Ground-state bootstrap of a Kerr oscillator with three-photon driving

A bosonic mode a has, with no cut-off on the number of quanta,
  H = 0.25a†³a³ + 0.5a†²a² + a†a − 0.25(a†³ + a³).
Bound its lowest eigenvalue E₀ on both sides.

Bounds are rounded outwards (lower ones down, upper ones up). Widths and growth factors come from the printed numbers, and keep two significant digits.

H conserves a†a modulo 3. Means are taken in a ground state, averaged over all phase rotations that fix H and complex conjugation, so they are real. The equation of motion is
  [a, H] = 0.75a†²a³ + a†a² − 0.75a†² + a
For y(m, n) = ⟨a†ᵐaⁿ⟩, stationarity is the recursion
  0.75(m − n) y(m + 2, n + 2) + 0.25(m − n)(3m + 3n + 1) y(m + 1, n + 1) + 0.75n y(m + 2, n − 1) − 0.75m y(m − 1, n + 2) + 0.25(m − n)(m² + mn + n² − m − n + 4) y(m, n) + 0.75n(n − 1) y(m + 1, n − 2) − 0.75m(m − 1) y(m − 2, n + 1) + 0.25n(n − 2)(n − 1) y(m, n − 3) − 0.25m(m − 2)(m − 1) y(m − 3, n) = 0
Some of its first cases, as ⟨[O, H]⟩ = 0, are
  O = a³: 2.25⟨a†²a⁵⟩ + 7.5⟨a†a⁴⟩ − 2.25⟨a†²a²⟩ + 7.5⟨a³⟩ − 4.5⟨a†a⟩ − 1.5 = 0
  O = a†a⁴: 2.25⟨a†³a⁶⟩ + 12⟨a†²a⁵⟩ + 0.75⟨a⁶⟩ − 3⟨a†³a³⟩ + 15⟨a†a⁴⟩ − 9⟨a†²a²⟩ − 6⟨a†a⟩ = 0
No operator lowers the ground energy, so ⟨O†[H, O]⟩ ≥ 0:
  O = a: −0.75⟨a†³a³⟩ − ⟨a†²a²⟩ + 0.75⟨a³⟩ − ⟨a†a⟩ ≥ 0
  O = a†: 0.75⟨a†³a³⟩ + 3.25⟨a†²a²⟩ − 0.75⟨a³⟩ + 3⟨a†a⟩ + 1 ≥ 0
  O = a†a: 2.25⟨a³⟩ ≥ 0
  O = a²: −1.5⟨a†⁴a⁴⟩ − 3.5⟨a†³a³⟩ + 1.5⟨a†a⁴⟩ − 3⟨a†²a²⟩ + 1.5⟨a³⟩ ≥ 0
  O = a†²: 1.5⟨a†⁴a⁴⟩ + 15.5⟨a†³a³⟩ − 1.5⟨a†a⁴⟩ + 42⟨a†²a²⟩ − 4.5⟨a³⟩ + 33⟨a†a⟩ + 6 ≥ 0

For a short certificate, H equals −0.0513 + Σ v†Gv, where the positive pivots of G's Gaussian elimination show that it is a sum of squares:
  v = (a², a†), G = [1.222, −0.25; −0.25, 0.0513], pivots ≈ 1.2, 1.5×10⁻⁴
    v†Gv = 1.222a†²a² − 0.25(a†³ + a³) + 0.0513a†a + 0.0513
  v = (a†a², a), G = [0.25, −0.486; −0.486, 0.9487], pivots ≈ 0.25, 0.0039
    v†Gv = 0.25a†³a³ − 0.722a†²a² + 0.9487a†a
So E₀ ≥ −0.0513.

By themselves, squares O†O with O above degree 3 add nothing, since their leading terms can't cancel. They count in the rows that impose both ⟨O†O⟩ ≥ 0 and ⟨O†[H, O]⟩ ≥ 0. The table has the least and greatest ⟨H⟩ that the constraints allow, for all O up to a degree, from exactly checked semidefinite duals. The width between them is relative to 0.0507, the best upper bound's gain over the best coherent state, whose energy is about 0.

constraints | free moments | lower | upper | width | seconds
squares only | 6 | −0.05097 | none | — | 0.02
both, degree 3 | 9 | −0.05097 | −0.0285 | 0.44 | 0.06
both, degree 4 | 11 | −0.0506567 | −0.05027 | 0.0076 | 0.1
both, degree 5 | 13 | −0.0506537147 | −0.0506472 | 1.3×10⁻⁴ | 0.1
both, degree 6 | 16 | −0.0506537146 | −0.0506537145 | 2.0×10⁻⁹ | 0.2

A trial state with 70 oscillator states gives E₀ ≤ −0.0506537145. With constraints left out at degree 4, each bound's distance from the opposite end of the best interval, [−0.0506537146, −0.0506537145], grows by the factor in brackets:

restriction | lower | upper
O above degree 3 only annihilates | −0.050727 (×25) | −0.0344 (×42)
O above degree 3 has at most one creation operator | −0.050690 (×12) | −0.0344 (×42)
⟨O†[H, O]⟩ ≥ 0 only to degree 3, stationarity kept | −0.0506567 (×1.0) | −0.0344 (×42)
⟨O†O⟩ only to degree 3 | −0.05096 (×100) | −0.05011 (×1.4)

With ⟨H⟩ at most the trial state's energy, the constraints bound other means, beside uncertified values.

mean of | certified at degree 4 | an optimum with squares only
a†a | [0.02032, 0.02051] | 0.020
a†²a² | [0.04104, 0.04137] | 0.042

The vacuum gives E₀ ≤ 0. On the Fock states |0⟩, |3⟩,
  H = [0, −0.25√6; −0.25√6, 7.5],
and the vector (1, 0.08) gives E₀ ≤ −0.04966.